Lehmann's bounds on two ¹A₁ levels of BeH₃⁵⁺ (regular tetrahedron, R = 0.8 bohr)

Two electrons move in the continuum around fixed nuclei: Be, H(1), H(2) and H(3) form a regular tetrahedron of edge R, where R = 0.8. In atomic units Ĥ = h₁ + h₂ + 1/r₁₂, with h = −∇²/2 − 4/r_Be − 1/r_H(1) − 1/r_H(2) − 1/r_H(3). Energies omit the nuclear repulsion, 3·1/0.8 + 3·4/0.8 = 18.75. The point group is C3v, with Be at (0, 0, 0.28), H(1) at (0.46, 0, −0.37), H(2) at (−0.23, 0.40, −0.37) and H(3) at (−0.23, −0.40, −0.37). In the sector ¹A₁ (totally symmetric), the levels are E₀ ≤ E₁ ≤ …, with each multiplet counted once. Enclose the lowest few together.

Energy bounds are rounded outwards (lower ones and ρ down, upper ones up), and certified gaps are rounded up. The height above E₀ and its percentage come from the printed bounds.

The states of h below −1.15 are counted by the eigenvalues above 1 of its Birman–Schwinger kernel. Expanding that in 2024 Sturmians, with a bound on the rest, shows that eigenvalue number 31 is at most 0.938, so there are only 30: 11×a₁ + 9×e + a₂. Gaussian orbitals |i⟩ approximate those, and 4×a₁ + 3×e more allow for correlation. Bounds on their residuals prove h ≥ Σ eᵢ|i⟩⟨i| − 1.15(1 − P), where P projects on all 40. These are the main ones used below, with their radius about the centre of charge, their mean inverse distance from each kind of centre (which shows where they sit) and their e:

orbital | √⟨r²⟩ | ⟨1/r_Be⟩ | ⟨1/r_H(1)⟩ | e
1a₁ | 0.484 | 3.94 | 1.33 | −11.847
2a₁ | 0.840 | 1.56 | 1.58 | −6.153
3a₁ | 1.36 | 1.20 | 0.76 | −4.056
4a₁ | 1.7 | 0.80 | 0.81 | −2.823
5a₁ | 1.9 | 0.72 | 0.68 | −2.629
6a₁ | 2.7 | 0.59 | 0.44 | −2.049
7a₁ | 3.2 | 0.45 | 0.46 | −1.577

Without repulsion a configuration has its bare energy, the sum of its e. A state with an electron outside P is only known to lie above −11.847 − 1.15 = −12.997, a ceiling on every bound from these orbitals. Bazley's projection restores part of the repulsion: by Cauchy–Schwarz, 1/r₁₂ is at least the operator that is (Q r₁₂ Q)⁻¹ on a set Q of configurations and 0 elsewhere, so that replacement lowers every level.

Alone in Q, a configuration is lifted by 1/⟨r₁₂⟩, which is less than its true ⟨1/r₁₂⟩, while the others stay at their bare energies. The lowest few are:

sector | configuration | bare | ⟨r₁₂⟩ | bare + 1/⟨r₁₂⟩ | ⟨1/r₁₂⟩
¹A₁ | (1a₁)² | −11.847 − 11.847 = −23.694 | 0.5502 | −21.88 | 2.47
¹A₁ | 1a₁ 2a₁ | −11.847 − 6.153 = −18.000 | 0.8933 | −16.88 | 1.55
¹A₁ | 1a₁ 3a₁ | −11.847 − 4.056 = −15.903 | 1.237 | −15.09 | 1.13
¹A₁ | 1a₁ 4a₁ | −11.847 − 2.823 = −14.670 | 1.717 | −14.09 | 0.791
¹A₁ | 1a₁ 5a₁ | −11.847 − 2.629 = −14.476 | 1.816 | −13.93 | 0.702
¹A₁ | 1a₁ 6a₁ | −11.847 − 2.049 = −13.896 | 2.478 | −13.49 | 0.572
¹A₁ | 1a₁ 7a₁ | −11.847 − 1.577 = −13.424 | 3.159 | −13.11 | 0.446

That projection supplies a ρ ≤ Eₙ. Take the lowest n Ritz functions ψ of K correlated Gaussians, with upper bounds λ and residuals r = (Ĥ − λ)ψ. If their matrix of (Ĥ − x)(Ĥ − ρ) has k negative eigenvalues, then at least k levels lie between x and ρ, so Eₙ₋ₖ > x. That is Lehmann's bound. Even with half its kinetic energy, h is certified to stay above −21. So with T the electrons' kinetic energy and any s > 0, Ĥ + c ≥ (T + s)/2 for c = 42 + s/2. Dividing the product by Ĥ + c gives a weighted bound, in which (ρ + c)μ takes the place of ‖r‖² when x is near λ, for a certified μ ≥ 2⟨r|(T + s)⁻¹|r⟩. For comparison, "one by one" estimates the gap from applying that to single functions from the top down, each taking as its ρ the better of the result for the level above and Bazley's bound on it.

¹A₁ has 15·16/2 (a₁⊗a₁) + 12·13/2 (e⊗e) + 1·2/2 (a₂⊗a₂) = 199 configurations. With Q made from the lowest orbitals:

orbitals | size of Q | E₀ ≥ | E₁ ≥ | E₂ ≥
1 | 1 | −21.877 | −18.000 | −15.903
2 | 3 | −21.824 | −16.830 | −15.903
4 | 4 | −21.812 | −16.824 | −15.903
5 | 7 | −21.773 | −16.820 | −15.053
8 | 13 | −21.765 | −16.784 | −15.050
13 | 25 | −21.755 | −16.767 | −15.044
18 | 51 | −21.742 | −16.755 | −15.011
30 | 112 | −21.734 | −16.750 | −15.000
34 | 147 | −21.710 | −16.687 | −14.995
40 | 199 | −21.541 | −16.610 | −14.912

Take n = 2, ρ = −14.912, s = 10 and c = 47. In brackets is each Ritz value's gap to its weighted lower bound, with both rounded outwards:

K | λ₀ | λ₁ | seconds
4 | −21.040 (6.884) | −16.102 (8.003) | 0.4
8 | −21.286 (0.941) | −16.403 (4.123) | 0.9
16 | −21.351 (0.213) | −16.499 (1.104) | 2.4
32 | −21.366 (0.031) | −16.523 (0.201) | 5.4
64 | −21.3689 (0.0035) | −16.527 (0.024) | 19
128 | −21.36913 (0.00036) | −16.5282 (0.0024) | 64

At K = 128, the certified gaps compare with the estimates from the matrix's diagonal alone:

level | ‖r‖²/(ρ − λ) | unweighted gap | μ(ρ + c)/(ρ − λ) | weighted gap | one by one
E₀ | 2.39/6.45713 ≈ 0.37 | 0.38 | 7.07×10⁻⁵·32.088/6.45713 ≈ 0.00035 | 0.00036 | 0.00045
E₁ | 2.53/1.6162 ≈ 1.6 | 1.6 | 0.000119·32.088/1.6162 ≈ 0.0024 | 0.0024 | 0.0024

level | leading configurations (uncertified) | best enclosure | height above E₀
E₀ | (1a₁)² 98% | [−21.36949, −21.36913] | —
E₁ | 1a₁ 2a₁ 96% | [−16.5306, −16.5282] | [4.83853, 4.84129] (±0.029%)